Anticommutation bounds for the XY model on a 10-site fragment of the body-centred cubic lattice

With Pauli matrices X, Y, Z on 10 sites, H is the sum of
4XᵢXⱼ + YᵢYⱼ on i–j = 1–3, 1–4, 2–3, 2–4, 3–5, 3–6, 3–7, 3–8, 4–7, 4–8, 5–9, 6–9, 7–9, 7–10, 8–9, 8–10
Bound its lowest eigenvalue E₀.

Bounds, including those on the stars' eigenvalues, are rounded outwards (lower ones down, upper ones up). Percentages come from the printed bounds.

The 32 terms alone give E₀ ≥ −16×4 − 16×1 = −80. If strings P anticommute in pairs, (Σ cP)² = Σ c². Split H into such groups, and add up their minima:
  4X₁X₃ + Y₃Y₈ ≥ −√17
  Y₁Y₃ + 4X₁X₄ ≥ −√17
  Y₁Y₄ + 4X₂X₄ ≥ −√17
  4X₂X₃ + Y₃Y₇ ≥ −√17
  Y₂Y₃ + 4X₃X₆ ≥ −√17
  Y₂Y₄ + 4X₄X₈ ≥ −√17
  4X₃X₅ + Y₃Y₆ ≥ −√17
  Y₃Y₅ + 4X₅X₉ ≥ −√17
  4X₃X₇ + Y₄Y₇ ≥ −√17
  4X₃X₈ + Y₄Y₈ ≥ −√17
  4X₄X₇ + Y₇Y₉ ≥ −√17
  Y₅Y₉ + 4X₆X₉ ≥ −√17
  Y₆Y₉ + 4X₈X₉ ≥ −√17
  4X₇X₉ + Y₈Y₉ ≥ −√17
  4X₇X₁₀ + Y₈Y₁₀ ≥ −√17
  Y₇Y₁₀ + 4X₈X₁₀ ≥ −√17
So E₀ ≥ −16×√17 ≥ −65.970.

Or split H into stars, each with half of each of one site's bonds. Their lowest eigenvalues are at least −4.124 for {1,2,5,6,10}, −12.076 for {3} and −8.085 for {4,7,8,9}, so E₀ ≥ −65.036.

From above, take a stabilizer state with X₁X₃ = X₁X₄ = X₂X₃ = X₃X₅ = X₃X₆ = X₃X₇ = X₃X₈ = X₅X₉ = X₇X₁₀ = −1. Then X₂X₄ = X₁X₃·X₁X₄·X₂X₃ = −1, X₄X₇ = X₁X₃·X₁X₄·X₃X₇ = −1, X₄X₈ = X₁X₃·X₁X₄·X₃X₈ = −1, X₆X₉ = X₃X₅·X₃X₆·X₅X₉ = −1, X₇X₉ = X₃X₅·X₃X₇·X₅X₉ = −1, X₈X₉ = X₃X₅·X₃X₈·X₅X₉ = −1 and X₈X₁₀ = X₃X₇·X₃X₈·X₇X₁₀ = −1. The other 16 terms average 0, as each anticommutes with one of these (Y₁Y₃ with X₁X₄, Y₁Y₄ with X₁X₃, Y₂Y₃ with X₁X₃, Y₂Y₄ with X₁X₄, Y₃Y₅ with X₁X₃, Y₃Y₆ with X₁X₃, Y₃Y₇ with X₁X₃, Y₃Y₈ with X₁X₃, …). So E₀ ≤ −16×4 = −64.

Diagonalization certifies −64.39039 ≤ E₀ ≤ −64.39038. Relative to that upper bound, the groups are 2.5% off, the stars 1.0% and the stabilizer state 0.61%. A moment bound minimizes ⟨H⟩ requiring only ⟨O†O⟩ ≥ 0, for O in the span of 1 and:
  the 30 single Paulis (45 moments after symmetry): no gain over −80
  the 32 terms, knowing only which anticommute (Lovász): E₀ ≥ −65.970, 2.5% off
  the terms, with their true products (79 moments): E₀ ≥ −65.970, 2.5% off
  + all strings on a site or bond (258 moments, 0.2 s): E₀ ≥ −64.440, 0.077% off
  + products of touching terms (593 moments, 2 s): E₀ ≥ −64.3910, <0.001% off
  + products of any two terms (1186 moments, 38 s): E₀ ≥ −64.3904, <0.001% off

Uncertified means of each type of term:
term | Lovász | last relaxation | a ground state
XX | −0.970 | −0.994 | −0.994
YY | −0.243 | −0.050 | −0.050